Ground-state bootstrap of two coupled Kerr oscillators

Bosonic modes a and b have, with no cut-off on the number of quanta,
  H = a†²a² − a†a + b†²b² − b†b − (a†b + b†a).
Bound its lowest eigenvalue E₀ on both sides.

Bounds, including derived ones, are rounded outwards (lower ones down, upper ones up). Widths, growth factors and percentages come from the printed numbers.

H conserves a†a + b†b. Means are taken in a ground state, averaged over all phase rotations that fix H, (a, b) → (b, a) and complex conjugation, so they are real. The equations of motion are
  [a, H] = 2a†a² − a − b
  [b, H] = 2b†b² − a − b
No operator lowers the ground energy, so ⟨O†[H, O]⟩ ≥ 0:
  O = a: −2⟨a†²a²⟩ + ⟨a†a⟩ + ⟨b†a⟩ ≥ 0
  O = a†: 2⟨a†²a²⟩ + 3⟨a†a⟩ − ⟨b†a⟩ − 1 ≥ 0
  O = a†a: ⟨b†a⟩ ≥ 0
  O = a†b: 2⟨a†²b†a²b⟩ − 2⟨a†b†²ab²⟩ + ⟨a†b†a²⟩ + 4⟨a†b†ab⟩ − ⟨b†²ab⟩ − 2⟨b†²b²⟩ + ⟨b†a⟩ ≥ 0

For a short certificate, H equals −3.58 + Σ v†Gv, where the positive pivots of G's Gaussian elimination show that it is a sum of squares:
  v = (b†b, b†a, a†b, a†a, 1), G = [0.872, −0.21, 0.374, −0.281, −1.0225; −0.21, 0.173, −0.123, 0.374, −0.29; 0.374, −0.123, 0.173, −0.21, −0.29; −0.281, 0.374, −0.21, 0.872, −1.0225; −1.0225, −0.29, −0.29, −1.0225, 3.58], pivots ≈ 0.87, 0.12, 0.0037, 0.0015, 0.024
    v†Gv = 0.872a†²a² + 0.164(a†²ab + a†b†a²) − 0.123(a†²b² + b†²a²) − 0.216a†b†ab + 0.164(a†b†b² + b†²ab) + 0.872b†²b² − a†a − (a†b + b†a) − b†b + 3.58
  v = (b², ab, a²), G = [0.128, −0.164, 0.123; −0.164, 0.216, −0.164; 0.123, −0.164, 0.128], pivots ≈ 0.13, 0.0059, 0.0028
    v†Gv = 0.128a†²a² − 0.164(a†²ab + a†b†a²) + 0.123(a†²b² + b†²a²) + 0.216a†b†ab − 0.164(a†b†b² + b†²ab) + 0.128b†²b²
So E₀ ≥ −3.58. With squares only, the optimum has ⟨(a†a + b†b − 2)(a†a + b†b − 3)⟩ = −0.12, which no whole number of quanta allows. Imposing the sign of such products, near the mean numbers that diagonalization gives for the Kerr modes and their total, closes 12% of its distance from the best upper bound found below.

By themselves, squares O†O with O above degree 2 add nothing, since their leading terms can't cancel. They count in the rows that impose both ⟨O†O⟩ ≥ 0 and ⟨O†[H, O]⟩ ≥ 0, which do not use the products. The table has the least and greatest ⟨H⟩ that the constraints allow, for all O up to a degree, from exactly checked semidefinite duals. The width between them is relative to 1.46, the best upper bound's gain over the best coherent state, whose energy is about −2.

constraints | free moments | lower | upper | width | seconds
squares only | 6 | −3.5489 | none | — | 0.07
squares and such products | 6 | −3.5384 | none | — | 0.1
both, degree 2 | 10 | −3.542 | −0.74 | 1.9 | 0.1
both, degree 3 | 17 | −3.510 | −3.08 | 0.29 | 0.3
both, degree 4 | 25 | −3.46410162 | −3.35 | 0.078 | 0.5
both, degree 5 | 35 | −3.46410162 | −3.46410161 | 6.8×10⁻⁹ | 2

A trial state with 30 oscillator states a mode gives E₀ ≤ −3.46410161. With constraints left out at degree 4, each bound's distance from the opposite end of the best interval, [−3.46410162, −3.46410161], grows by the factor in brackets:

restriction | lower | upper
O above degree 2 only annihilates | −3.542 (×7.8×10⁶) | −0.95 (×22)
O above degree 2 has at most one creation operator | −3.497 (×3.3×10⁶) | −1.16 (×20)
no O above degree 2 mixes modes | −3.517 (×5.3×10⁶) | −1.86 (×14)
⟨O†[H, O]⟩ ≥ 0 only to degree 3, stationarity kept | −3.46410162 (×1.0) | −3.32 (×1.3)
⟨O†O⟩ only to degree 3 | −3.498 (×3.4×10⁶) | −3.31 (×1.4)

With ⟨H⟩ at most the trial state's energy, the constraints bound other means, beside uncertified values.

mean of | certified at degree 4 | an optimum with squares only
a†a | [1.49999, 1.50001] | 1.38
a†²a² | [1.13397, 1.13398] | 0.86
a†b + b†a | [2.73205, 2.73206] | 2.51
a†b†ab | [1.86602, 1.86603] | 1.60

The best coherent state, rounded to a = 1 and b = 1, gives E₀ ≤ −2.000. On the Fock states |0, 3⟩, |1, 2⟩, |2, 1⟩, |3, 0⟩,
  H = [3, −√3, 0, 0; −√3, −1, −2, 0; 0, −2, −1, −√3; 0, 0, −√3, 3],
and the vector (0.27, 1, 1, 0.27) gives E₀ ≤ −3.46407. The ratio ⟨a†²a²⟩/⟨a†a⟩² is in [0.5039, 0.5040], so the number distribution is narrower than Poisson's. The covariance of a†a and b†b is negative, in [−0.38402, −0.38394].